An electron in a layer with an electric field: local-energy bounds

In effective atomic units, H = −½ d²/dz² + z acts in the 1D continuum region 0 < z < 3, with ψ = 0 on both walls. The electric force is 1, towards the left wall. Bound E, the second level, from both sides.

Bounds, including intermediate ones, are rounded outwards (lower ones down, upper ones up). Gaps and shortfalls come from the printed numbers.

Since z ≥ 0, and the second level without it is at least 2.193, E ≥ 2.193.

Put z = 3x and write ψ = f(x). On 0 < x < 1,
  Hf = [−f″ + 54x f]/18.
The boundary conditions are f(0) = 0 and f(1) = 0. Any such f with one simple node and a bounded local energy e = Hf/f is the second eigenfunction of H − e, with eigenvalue 0, so E lies between the extremes of e. The node is put at x = 3/7. For e to stay finite, f needs f″(0) = 0, f″(1) = 0 and f″(3/7) = 0.

The simplest choice is f = 1593x − 24690x³ + 52700x⁴ − 40383x⁵ + 10780x⁶ = x(1 − x)(3 − 7x)(531 + 1770x − 3569x² + 1540x³). Then e = (8230 − 2921x + 15930x² − 32121x³ + 13860x⁴)/(1593 + 5310x − 10707x² + 4620x³), which is least near x = 0.33 and greatest at x = 0, so 3.41 ≤ E ≤ 5.17.

Degree 8 allows:
  f = x(1 − x)(3 − 7x)(63 + 210x − 166x² − 586x³ + 763x⁴ − 252x⁵) = 189x − 2157x³ + 1372x⁴ + 6987x⁵ − 12488x⁶ + 7861x⁷ − 1764x⁸,
  f′ = 189 − 6471x² + 5488x³ + 34935x⁴ − 74928x⁵ + 55027x⁶ − 14112x⁷,
  f″ = −12942x + 16464x² + 139740x³ − 374640x⁴ + 330162x⁵ − 98784x⁶,
  18·Hf = 12942x − 6258x² − 139740x³ + 258162x⁴ − 256074x⁵ + 476082x⁶ − 674352x⁷ + 424494x⁸ − 95256x⁹,
  e = (719 + 2049x − 2611x² + 858x³ − 5274x⁴ + 6867x⁵ − 2268x⁶)/(189 + 630x − 498x² − 1758x³ + 2289x⁴ − 756x⁵).
Expand both polynomials in x^j(1 − x)^(6 − j):
j | numerator | denominator | ratio
0 | 719 | 189 | 3.804
1 | 6363 | 1764 | 3.607
2 | 18419 | 5487 | 3.357
3 | 25284 | 6330 | 3.994
4 | 12909 | 3162 | 4.083
5 | 3008 | 840 | 3.581
6 | 340 | 96 | 3.542
The denominators are positive, so f has no other zero and e is a weighted mean of the ratios. Rows 2 and 4, rounded outwards, prove 3.356 ≤ E ≤ 4.083. Subdivision sharpens that to 3.541 ≤ E ≤ 3.841, with e least at x = 1.

The next level is Δ ≈ 2.73 higher. Polynomials that share a numerical solution's node, near x = 0.4197, are fitted to flatten e about its energy. Checked exactly, they give:
degree | lower | upper | gap/Δ | seconds
8 | 3.58 | 3.88 | 0.11 | 0.01
10 | 3.725 | 3.752 | 0.0099 | 0.02
12 | 3.7367 | 3.7381 | 5.1e-4 | 0.03
14 | 3.737373 | 3.737399 | 9.5e-6 | 0.04
17 | 3.73738620 | 3.73738641 | 7.7e-8 | 0.06

At E ≈ 3.737 the eigenfunction's series begins x − 11.2x³ + 4.5x⁴ + 37.7x⁵, and f/189 begins x − 11.4x³ + 7.26x⁴ + 37.0x⁵. The printed f of degree 8 has ⟨z⟩ ≈ 1.550, against 1.573 for the eigenfunction (both uncertified). Its bounds are 0.11 Δ apart, while its mean energy is only 7.3e-4 Δ below E (from unrounded values). With the node held at 3/7, the fit of degree 17 gives only 3.57 ≤ E ≤ 3.84, a gap of 0.099 Δ. The comparison bound falls short of the best upper bound by 0.57 Δ (potential's minimum).

Local-energy bounds on the same level as the outer wall moves:
outer wall's z | lower | upper
2.1 | 5.5384 | 5.5385
2.7 | 4.0892 | 4.0893
3 | 3.7373 | 3.7374
3.9 | 3.3147 | 3.3148